The saturation field of a spin-½ Heisenberg strip with two sites, three triangles and one square per cell

Each cell n ∈ ℤ has spins aₙ and bₙ of length ½ (ħ = 1), and

H = H₀ − h Sᶻ_total, with H₀ = Σₙ [−aₙ·bₙ − bₙ·aₙ₊₁ − aₙ·aₙ₊₁ + 1.5 (aₙ·bₙ₊₁ + bₙ·aₙ₊₂)].

Bracket h_sat, the least h at which the polarized state is a ground state.

Bounds are rounded outwards (lower ones down, upper ones up), but values after ≈ are rounded to the nearest. Excesses come from the printed numbers, and the one after “up to” is rounded up.

The polarized state has ⟨H₀⟩ = −3 × 1/4 + 2 × 1.5 × 1/4 = 0 per cell. A magnon (one spin lowered by a step) of momentum k costs an eigenvalue of h + T, where the Hermitian matrix T has

T_aa = 0.5 − cos k, T_bb = −0.5, T_ab = −0.5 − 0.5 e^(−ik) + 0.75 e^(ik) + 0.75 e^(−2ik).

With u = cos k, det(h + T) = h² − uh − 4.5u³ + 3u² + 4.875u − 3.375. This is h(h − 1) at k = 0 and (h − 0.5)(h + 1.5) at k = π. Over all k, the largest root in h occurs at k ≈ 0.595π. Below it a magnon lowers the energy, so h_sat ≥ h₁ ≈ 1.96397.

For each spin let ν = ½ − Sᶻ and β = S⁺. Then, summing the quadratic form over sites, H = const + β†(h + T)β + V, with

V = Σₙ [−ν(aₙ)ν(bₙ) − ν(bₙ)ν(aₙ₊₁) − ν(aₙ)ν(aₙ₊₁) + 1.5 [ν(aₙ)ν(bₙ₊₁) + ν(bₙ)ν(aₙ₊₂)]].

Magnons attract through ν(aₙ)ν(bₙ), ν(bₙ)ν(aₙ₊₁) and ν(aₙ)ν(aₙ₊₁), so h₁ might not suffice.

N magnons that change H₀ by E prove h_sat ≥ −E/N. Each row below limits the span from the first magnon to the last, in sites ordered a₁, b₁, a₂, …, which cramps the larger N.

N | greatest span | states | momentum | mean span | h_sat ≥ | above h₁?
2 | 48 | 96 | 0.8π | 14.8 | 1.9560 | no
3 | 24 | 552 | 0 | 6.1 | 1.9391 | no
4 | 16 | 1120 | 0.53π | 10.1 | 1.8598 | no
5 | 12 | 990 | 0.82π | 9.3 | 1.6715 | no
6 | 12 | 1584 | 0 | 9.8 | 1.6267 | no

From above, H is the sum of the translates of

K = −(1/2) (a₂·b₂ + a₃·b₃ + b₁·a₂ + b₂·a₃) − a₂·a₃ + (3/2) (a₂·b₃ + b₁·a₃) − h[(1/2) (aᶻ₂ + aᶻ₃) + (1/3) (bᶻ₁ + bᶻ₂ + bᶻ₃)],

whose polarized state lies below all its states with 1, 2, 3 and 4 magnons beyond h ≈ 2.872, 2.934, 1.962 and 0.648 respectively (no larger number needs more than the highest of these), so h_sat ≤ 2.934. Longer runs of sites, and added terms that cancel between translates, give these upper bounds:

best cluster tried of each length | equal shares | best terms added | excess over 1.9639 | time
b₁…b₃ | 2.934 | 2.277 | 16% | 0.06 s
a₁…b₃ | 3.142 | 2.274 | 16% | 0.09 s
b₁…b₄ | 2.325 | 2.104 | 7.1% | 0.2 s
a₁…b₄ | 2.731 | 2.087 | 6.3% | 0.3 s
a₁…a₅ | 2.461 | 2.082 | 6.0% | 2 s

So 1.9639 ≤ h_sat ≤ 2.082, which leaves open an excess of up to 6.1% over h₁. The upper bound comes from the row a₁…a₅, by a separate certificate that is not printed.

With coupling g on aₙ·bₙ₊₁ + bₙ·aₙ₊₂:

g | h₁ | reached at | best upper bound on a₁…b₄
0.375 | 0.0267 | k ≈ 0.317π | 0.0268
0.75 | 0.5885 | k ≈ 0.525π | 0.6370
2.25 | 3.4076 | k ≈ 0.617π | 3.5634
3 | 4.8748 | k ≈ 0.629π | 5.0501
4.5 | 7.8381 | k ≈ 0.641π | 8.0353